BN¹¹⁺ at a bond length of 0.6, lowest π state: from a local energy fitted at a few configurations to a proof

An electron moves around two fixed nuclei on the z axis: A, of charge 7, at z = −0.3, and B, of charge 5, at z = 0.3. Its distances are a from A and b from B. E is the lowest level with angular momentum 1 about the z axis. In atomic units, without the constant Coulomb energy between A and B,
  H = −∇²/2 + V, with V = −7/a − 5/b.
A large variational calculation gives E ≈ −13.26805 (computed), and the continuum for this symmetry starts at 0. The task is to prove a lower bound without a basis set.

Use the prolate spheroidal coordinates λ = 5(a + b)/3 and μ = 5(a − b)/3, and let p = λ² − μ², so that λ ≥ 1, −1 ≤ μ ≤ 1 and V = 20μ/(3p) − 40λ/p. The lowest state is unique and has no nodes beyond those that its symmetry forces, so it is χ times a function of λ and μ, where χ = x + iy. As ∇²χ = 0, ∇²(χf) = χΔf, where Δf = ∇²f + 2∇χ·∇f/χ. Then
  |∇λ|² = 100(λ² − 1)/(9p), |∇μ|² = 100(1 − μ²)/(9p), ∇λ·∇μ = 0, Δλ = 400λ/(9p), Δμ = −400μ/(9p).

The local energy of φ = χ exp(−S) is
  W = Hφ/φ = V + ΔS/2 − |∇S|²/2.
For any state ψ of this form, integration by parts gives ⟨ψ|H − W|ψ⟩ = ∫|∇ψ − ψ∇φ/φ|²/2 ≥ 0, so E ≥ inf W (Barta's inequality). Here S must be finite inside the region. It may have cusps, but no kink across a surface, which would add a delta function to W. It is easy to choose the coefficients that maximize the lowest W on a sample of configurations, but that proves nothing, since the optimum tends to push W down wherever it is not sampled. So minimize W numerically to find a counterexample, a simple configuration where W is lower, add it to the sample, and optimize again. The coefficients are rounded one at a time, optimizing the rest again. Rounding can lower W a little. The final bound is a round number just below inf W, and its gap to E comes from the printed numbers. Where W can diverge, the constraint is that its leading coefficient is not negative. Limits are for ε → 0⁺.

Take S = αλ + βμ + γ ln(4 − μ) + δλ/(2 + λ) + ημ², for which
  W = 100η(1 − μ²)/(9p) + 40(5α − 9)λ/(9p) + 20(3 − 10β)μ/(9p) − 400ημ²/(9p) + 200δλ/(9p(2 + λ)) − 100δ(λ² − 1)/(9p(2 + λ)²) − 200δλ²/(9p(2 + λ)²) + 100δλ(λ² − 1)/(9p(2 + λ)³) + 200γμ/(9p(4 − μ)) − 50γ(1 − μ²)/(9p(4 − μ)²) − 50(α + δ/(2 + λ) − δλ/(2 + λ)²)²(λ² − 1)/(9p) − 50(1 − μ²)(β + 2ημ − γ/(4 − μ))²/(9p).
The last three terms of S were picked by scanning about 30 simple ones, with constants sized from the variational wave function. That scan already optimized S over all configurations, and proved E ≥ −13.294 with
  S = 1.514λ + 1.4504μ + 4.4 ln(4 − μ) − 0.71λ/(2 + λ) − 0.1μ².
Here the coefficients are found again from a sample, and the known optimum's gap to E sets how finely to round, and when to stop.

Begin with a sample of typical configurations, drawn at random from the variational wave function and moved to the nearest points of a coarse grid:
  λ = 1.5, μ = 0 (in the midplane): W ≈ −26.667 + 14.815α − 0.15432γ + 2.1308δ + 4.9383η − (1.7568α + 0.28683δ)² − (1.5713β − 0.39284γ)²
  λ = 4, μ = −0.5 (1.1 from A): W ≈ −10.37 + 5.6437α + 0.70547β − 0.16983γ + 0.21556δ − 0.17637η − (2.3002α + 0.12779δ)² − (0.51434β − 0.1143γ − 0.51434η)²
  λ = 1.5, μ = −0.5 (0.30 from A): W ≈ −31.6667 + 16.6667α + 5.55556β − 1.33745γ + 2.39715δ − 1.38889η − (1.86339α + 0.304227δ)² − (1.44338β − 0.32075γ − 1.44338η)²
  λ = 2, μ = −0.5 (0.45 from A): W ≈ −22.22 + 11.85α + 2.963β − 0.7133γ + 1.204δ − 0.7407η − (2.108α + 0.2635δ)² − (1.054β − 0.2342γ − 1.054η)²
  λ = 3, μ = 0.5 (0.75 from B): W ≈ −13.3333 + 7.61905α − 1.26984β + 0.323939γ + 0.446984δ − 0.31746η − (2.25374α + 0.1803δ)² − (0.690066β − 0.197162γ + 0.690066η)²
  λ = 2, μ = 0.5 (0.45 from B): W ≈ −20.444 + 11.852α − 2.963β + 0.75586γ + 1.2037δ − 0.74074η − (2.1082α + 0.26352δ)² − (1.0541β − 0.30117γ + 1.0541η)²

Round 1. The best coefficients for the sample are about η = 1.2, δ = −1.5, γ = 44.59, β = 11.437 and α = 1.5649, and the lowest W in it is then −13.220. That is above the computed E, so W must be lower somewhere else.
A counterexample is λ = 1, μ = ε − 1 (at A), where
  εW → 100α/9 + 100β/9 − 20γ/9 + 200δ/81 − 200η/9 − 70/3.
With these coefficients that is −8.3, so W → −∞. Add it to the sample.

Round 2. The best coefficients for the sample are about η = −0.027, δ = −0.714, γ = 6.93, β = 2.0769 and α = 1.5138, and the lowest W in it is then −13.283.
A counterexample is λ = 1, μ = −0.98 (between A and B, 0.0060 from A), where
  W ≈ −1175.084 + 561.1672α + 549.9439β − 110.6545γ + 124.7038δ − 1066.779η − (2.357023β − 0.4732977γ − 4.619764η)².
With these coefficients that is −13.510. Add it to the sample.

Round 3. The best coefficients for the sample are about η = −0.028, δ = −0.714, γ = 6.9, β = 2.0694 and α = 1.5138, and the lowest W in it is then −13.283.
A counterexample is λ = 1, μ = −0.9 (between A and B, 0.030 from A), where
  W ≈ −242.1053 + 116.9591α + 105.2632β − 21.71366γ + 25.9909δ − 178.3626η − (2.357023β − 0.481025γ − 4.242641η)².
With these coefficients that is −13.422. Add it to the sample.

Round 4. The best coefficients for the sample are about η = −0.032, δ = −0.715, γ = 6.77, β = 2.0374 and α = 1.514, and the lowest W in it is then −13.284.
A counterexample is λ = 1, μ = 0.3 (between A and B, 0.21 from B), where
  W ≈ −41.758 + 24.42α − 7.326β + 1.5742γ + 5.4267δ + 6.7155η − (2.357β − 0.63703γ + 1.4142η)².
With these coefficients that is −13.347. Add it to the sample.

Round 5. The best coefficients for the sample are about η = −0.051, δ = −0.713, γ = 6, β = 1.846 and α = 1.514, and the lowest W in it is then −13.286.
A counterexample is λ = 1, μ = −0.8 (between A and B, 0.060 from A), where
  W ≈ −125.926 + 61.7284α + 49.3827β − 10.5292γ + 13.7174δ − 67.9012η − (2.35702β − 0.491046γ − 3.77124η)².
With these coefficients that is −13.352. Add it to the sample.

Round 6. The best coefficients for the sample are about η = −0.055, δ = −0.713, γ = 5.9, β = 1.8213 and α = 1.5141, and the lowest W in it is then −13.287.
A counterexample is λ = 1.2, μ = −0.7 (0.15 from A), where
  W ≈ −55.4386 + 28.0702α + 16.3743β − 3.6189γ + 5.16836δ − 16.9591η − (1.60409α + 0.313299δ)² − (1.72698β − 0.367442γ − 2.41777η)².
With these coefficients that is −13.316. Add it to the sample.

Round 7. The best coefficients for the sample are about η = −0.065, δ = −0.713, γ = 5.6, β = 1.7475 and α = 1.5141, and the lowest W in it is then −13.288.
A counterexample is λ = 1.2, μ = 0.4 (0.24 from B), where
  W ≈ −35.4167 + 20.8333α − 6.94444β + 1.6477γ + 3.83589δ + 1.73611η − (1.38193α + 0.269908δ)² − (1.90941β − 0.530391γ + 1.52753η)².
With these coefficients that is −13.310. Add it to the sample.

Round 8. The best coefficients for the sample are about η = −0.084, δ = −0.712, γ = 4.86, β = 1.5638 and α = 1.5142, and the lowest W in it is then −13.290.
A counterexample is λ = 1.3, μ = −0.6 (0.21 from A), where
  W ≈ −42.105 + 21.721α + 10.025β − 2.3057γ + 3.6684δ − 6.6834η − (1.6977α + 0.31179δ)² − (1.635β − 0.35544γ − 1.962η)².
With these coefficients that is −13.299. Add it to the sample.

Round 9. The best coefficients for the sample are about η = −0.06, δ = −0.704, γ = 5.72, β = 1.7768 and α = 1.5136, and the lowest W in it is then −13.290.
A counterexample is λ = 2, μ = −0.7 (0.39 from A), where
  W ≈ −24.1216 + 12.6622α + 4.43178β − 0.979475γ + 1.28601δ − 4.59006η − (2.17907α + 0.272384δ)² − (0.898453β − 0.19116γ − 1.25783η)².
With these coefficients that is −13.299. Add it to the sample.

Round 10. The best coefficients for the sample are about η = −0.078, δ = −0.71, γ = 5.12, β = 1.6283 and α = 1.5142, and the lowest W in it is then −13.291.
A counterexample is λ = 1.5, μ = 0.4 (0.33 from B), where
  W ≈ −27.432 + 15.949α − 4.2531β + 1.0091γ + 2.2939δ + 1.0633η − (1.8228α + 0.2976δ)² − (1.4943β − 0.41508γ + 1.1954η)².
With these coefficients that is −13.295. Add it to the sample.

Round 11. The best coefficients for the sample are about η = −0.065, δ = −0.72, γ = 5.7, β = 1.77 and α = 1.516, and the lowest W in it is then −13.291.
A counterexample is λ = 3, μ = −0.5 (0.75 from A), where
  W ≈ −14.0952 + 7.61905α + 1.26984β − 0.305703γ + 0.446984δ − 0.31746η − (2.25374α + 0.1803δ)² − (0.690066β − 0.153348γ − 0.690066η)².
With these coefficients that is −13.298. Add it to the sample.

Round 12. The best coefficients for the sample are about η = −0.096, δ = −0.712, γ = 4.5, β = 1.475 and α = 1.5143, and the lowest W in it is then −13.292.
No configuration is much lower now. With S = 1.5143λ + 1.475μ + 4.5 ln(4 − μ) − 0.712λ/(2 + λ) − 0.096μ², the inequality W ≥ −13.294, with its denominators cleared, was verified rigorously for all configurations by Bernstein subdivision. That proves E ≥ −13.294, which leaves a gap of 0.026 to the computed E. This bound is the same as the one that the scan had already proved. Without rounding, the lowest W in the sample could reach −13.291 (computed). So no coefficients can give more than about that, and the rest of the gap needs more terms.